Second-order bounds on the Cl–Cl midpoint density in dichlorine

Dichlorine, Cl₂, has a bond of 2.01 Å along z. Ĥ is the Coulomb Hamiltonian of 12 electrons (22 more are frozen) in 9 orbitals: 4σu² 5σg² 2πu⁴ 2πg⁴ of Hartree–Fock (RHF) in cc-pVTZ, and the span of their 3 most occupied MP2 natural virtuals. Its rounded integrals define a finite-basis problem, not the continuum one. Energies are in Eh, with totals counted from E(RHF) = −918.998 Eh. The Fock levels are 4σu −1.017, 5σg −0.593, 2πu −0.566, 2πg −0.445, 5σu 0.108 and 3πu 0.556. Percentages are uncertified weights of vectors in excitations i → a of the RHF determinant (only the largest are listed).

ψ is the lowest of 362 ¹Ag states (in D₂h), and A is the Cl–Cl midpoint density, the density of all electrons halfway between those nuclei (in a₀⁻³). Operators are projected on these states. Enclose ⟨A⟩ in ψ with a width quadratic in the error of the trial states φ: configuration interaction truncated by excitation rank. A sharp floor under the second level may be used. Bounds are rounded outwards. Widths are taken from the printed bounds; other table entries, intermediate steps and diagnostics use unrounded values.

As exceptions, shares of the width and ratios quoted in the text come from the printed numbers. The bound s on the sine of φ's angle to ψ is rounded up.

The one-electron matrix of A has the rounded eigenvalues 0 (×8), 0.04756, and the frozen electrons add 0.06886. Filling the unrounded ones from either end with 6 pairs gives A₋ = 0.0688 ≤ A ≤ A₊ = 0.164. The second ¹Ag level (84% 2πg² → 5σu²), rounded down, is β = 0.351. A verified Cholesky factorization of Ĥ − β plus a rank-one term proves that only ψ lies below it (this step needs the whole matrix, and is not timed below). Let E and a be the means in φ, r = (Ĥ − E)φ, σ = ‖r‖ and f = (A − a)φ. By Temple and Eckart, the sine of φ's angle to ψ is at most s = σ/√(σ² + (β − E)²).

For x ⊥ φ, subtracting [Ĥ, |x⟩⟨φ| − |φ⟩⟨x|] from A leaves ⟨A⟩ unchanged since ψ is an eigenstate (the hypervirial theorem). In φ, the mean becomes a′ = a − 2⟨r, x⟩ and the spread ρ = ‖f − Kx‖, where K is Ĥ − E projected off φ. Splitting ψ along and across φ then puts ⟨A⟩ between a′ ∓ 2sρ + s²(A∓ − a′ ∓ 2σ‖x‖), and solving Kx ≈ f removes the term linear in s.

CISDTQ has E = −0.0600 and σ = 0.01407, so s = 0.01407/√(0.01407² + 0.4110²) ≈ 0.0343. It has a = 0.161819, ‖f‖ = 0.01319 and ⟨r, f⟩ = 0. On f, K has mean 1.1209 and root mean square 1.1895, so the best multiple is x = (1.1209/1.1895²) f = 0.792 f, with ρ = 0.01319×√(1 − (1.1209/1.1895)²) ≈ 0.0044. With x minimizing ρ among m vectors f, Kf, …:
m | ms | ρ | ‖x‖ | a′ | 2sρ | lower | upper
0 | – | 0.0132 | 0 | 0.161819 | 0.000903 | 0.1608 | 0.1628
1 | 2 | 0.00442 | 0.0105 | 0.161819 | 0.000302 | 0.16140 | 0.16213
2 | 5 | 0.00210 | 0.0128 | 0.161808 | 0.000144 | 0.16155 | 0.16196
4 | 9 | 0.000565 | 0.0138 | 0.161816 | 3.86×10⁻⁵ | 0.16166 | 0.16186
8 | 12 | 5.86×10⁻⁵ | 0.0139 | 0.161815 | 4.01×10⁻⁶ | 0.16170 | 0.16183
16 | 17 | 2.67×10⁻⁷ | 0.0140 | 0.161815 | 1.82×10⁻⁸ | 0.16170 | 0.16182

At m = 8 the bounds are 0.161815 − 4.01×10⁻⁶ − 0.00117×(0.09302 + 0.00039) and 0.161815 + 4.01×10⁻⁶ + 0.00117×(0.00219 + 0.00039). The two terms in ρ are then 6.2% of the width, against 90% at m = 0. The last x is 89% 5σg² → 5σu², and its largest contributions to a′ − a are −2.0×10⁻⁶ (5σg² 2πu 2πg² → 5σu² 3πu³), −1.3×10⁻⁶ (4σu 5σg 2πg³ → 5σu² 3πu³) and −2.2×10⁻⁷ (5σg² 2πg⁴ → 5σu² 3πu⁴).

Diagonalization gives 0.1618140, from which these errors are counted. Each row uses the first m within 15% of its best width, and the last column divides its width by 0.00217, the distance from RHF's 0.16398 to the uncertified true 0.16181 (A₋ or A₊ marks a bound no better than that):
φ | dimension | σ | s | error of a | of the last a′ | width at m = 0 | m used | lower | upper | relative width
RHF | 1 | 0.306 | 0.657 | 0.0022 | 0.0022 | 0.042 | 0 | 0.122 | A₊ | 19
CISD | 34 | 0.0849 | 0.204 | 0.00018 | 5.2×10⁻⁵ | 0.012 | 4 | 0.1576 | 0.1624 | 2.2
CISDT | 108 | 0.0577 | 0.140 | 0.00011 | 3.3×10⁻⁵ | 0.0075 | 8 | 0.1599 | 0.1620 | 0.97
CISDTQ | 249 | 0.0141 | 0.0343 | 4.6×10⁻⁶ | 9.1×10⁻⁷ | 0.0020 | 8 | 0.16170 | 0.16183 | 0.060
CISDTQ5 | 330 | 0.00326 | 0.00793 | 3.0×10⁻⁷ | 5.0×10⁻⁸ | 0.00044 | 16 | 0.1618082 | 0.1618143 | 0.0028

For RHF the commutator gains less than 15%. From CISD to CISDTQ5, s falls 26-fold, the plain width 27-fold and the corrected one 790-fold. The RHF value, 0.16398177, is first excluded by CISD, and CISDTQ5 proves that correlation in this space lowers ⟨A⟩ by 0.0021674 to 0.0021736 a₀⁻³. The largest changes of occupation from RHF are 5σg −0.046, 2πu −0.011, 2πg −0.022, 5σu +0.052 and 3πu +0.033 (uncertified).

Changing Cl–Cl from 2.01 Å, with new orbitals, CISDTQ5 gives:
Cl–Cl | RHF | range | s | m | ρ | a′ | lower | upper
1.70 Å | 0.3027 | [0.169, 0.303] | 0.0054 | 8 | 1.9×10⁻⁵ | 0.3011094 | 0.3011054 | 0.3011097
2.40 Å | 0.0785 | [0.0211, 0.0786] | 0.016 | 16 | 2.5×10⁻⁶ | 0.074983 | 0.074969 | 0.074985
2.70 Å | 0.0446 | [0.0085, 0.0446] | 0.031 | 16 | 6.6×10⁻⁶ | 0.040060 | 0.040030 | 0.040065
3.20 Å | 0.0177 | [0.002, 0.0177] | 0.093 | 16 | 1.4×10⁻⁵ | 0.01345 | 0.01334 | 0.01349

So ⟨A⟩ falls at each step from 1.70 Å to 3.20 Å.